Two strictly correlated electrons in a dome-shaped cloud with a Gaussian core

In continuous three-dimensional space, two electrons have a density ρ that is the sum of a part ∝ exp(−r²), holding 0.8, and a part ∝ (1 − r²/100)^(3/2) for r < 10, holding 1.2. Pairs at distance d repel with w = 1/d. V is the least mean repulsion of any plan, a joint distribution of the two positions with density ρ.

Bounds on the repulsion are rounded outwards (lower ones down, upper ones up). Gaps come from the printed numbers.

The distance is at most r₁ + r₂, with equality on opposite sides of the centre. Its mean is therefore at most ∫rρ ≈ 0.8·1.128 + 1.2·5.821 ≈ 7.888, and as w is falling and convex, V ≥ w(∫rρ) ≥ 0.126. Placing the second electron at −r₁ gives V ≤ ∫ρ/(4r) ≤ 0.287. Convexity also makes it best to match small radii with large ones, since swapping partners brings two distances closer together whenever one pair has both larger radii. With N(r) the mean number within r, the optimal plan has N(r₁) = t and N(r₂) = 2 − t, for t uniform in (0, 1). The two radii meet at r = 3.83.

To bound its energy, cut t into K equal slices. Since w is convex, a pair's mean repulsion in a slice is at least w at its mean distance (Jensen), and at most the chord of w there, drawn across all distances that the positions' ranges allow (w at the least, if they are unbounded). For K = 5, with the chords from unrounded radii:
t | inner radius | outer radius | mean distance | repulsion ≥ | ≤
0 to 0.2 | 0 to 0.775 | 7.79 to ∞ | 0.5577 + 8.496 | 0.1104 | 0.1284
0.2 to 0.4 | 0.775 to 1.08 | 6.82 to 7.79 | 0.930 + 7.29 | 0.1216 | 0.1224
0.4 to 0.6 | 1.08 to 1.41 | 5.94 to 6.82 | 1.24 + 6.38 | 0.1312 | 0.1322
0.6 to 0.8 | 1.41 to 2.03 | 5.00 to 5.94 | 1.66 + 5.48 | 0.1400 | 0.1417
0.8 to 1 | 2.03 to 3.83 | 3.83 to 5.00 | 2.953 + 4.449 | 0.1350 | 0.1409

Averaging over the slices, with the last upper bound standing for V in gap/V:
K | V ≥ | V ≤ | gap/V | time
1 | 0.126 | 0.261 | 106% | <0.01 s
2 | 0.1274 | 0.1554 | 22% | <0.01 s
5 | 0.12764 | 0.13312 | 4.3% | 0.01 s
20 | 0.12777 | 0.12831 | 0.42% | 0.04 s
100 | 0.127781 | 0.127827 | 0.036% | 0.2 s
500 | 0.1277816 | 0.1277861 | 0.0035% | 1 s

The dual certificate is the Kantorovich potential u, with u′(r) = w′(r + f), where f is the partner's radius, and u(∞) = 0. Then u(r₁) + u(r₂) − w(d) is greatest on the plan, where it equals 0.259, so V = ∫ρu − 0.259. Uncertified values:
r | N(r) | f | w(r + f) | u(r) | u(f)
0.26 | 0.010 | 9.41 | 0.103 | 0.257 | 0.106
0.45 | 0.049 | 8.85 | 0.108 | 0.254 | 0.112
0.69 | 0.151 | 8.08 | 0.114 | 0.251 | 0.122
0.93 | 0.299 | 7.29 | 0.122 | 0.248 | 0.133
1.2 | 0.479 | 6.47 | 0.130 | 0.244 | 0.146
1.4 | 0.595 | 5.96 | 0.136 | 0.240 | 0.155
1.8 | 0.751 | 5.24 | 0.142 | 0.233 | 0.169
3 | 0.901 | 4.46 | 0.134 | 0.209 | 0.184
4.2 | 1.055 | 3.41 | 0.131 | 0.189 | 0.202
5.5 | 1.304 | 1.63 | 0.140 | 0.164 | 0.236
6.8 | 1.595 | 1.09 | 0.127 | 0.140 | 0.246
8.1 | 1.853 | 0.683 | 0.114 | 0.121 | 0.252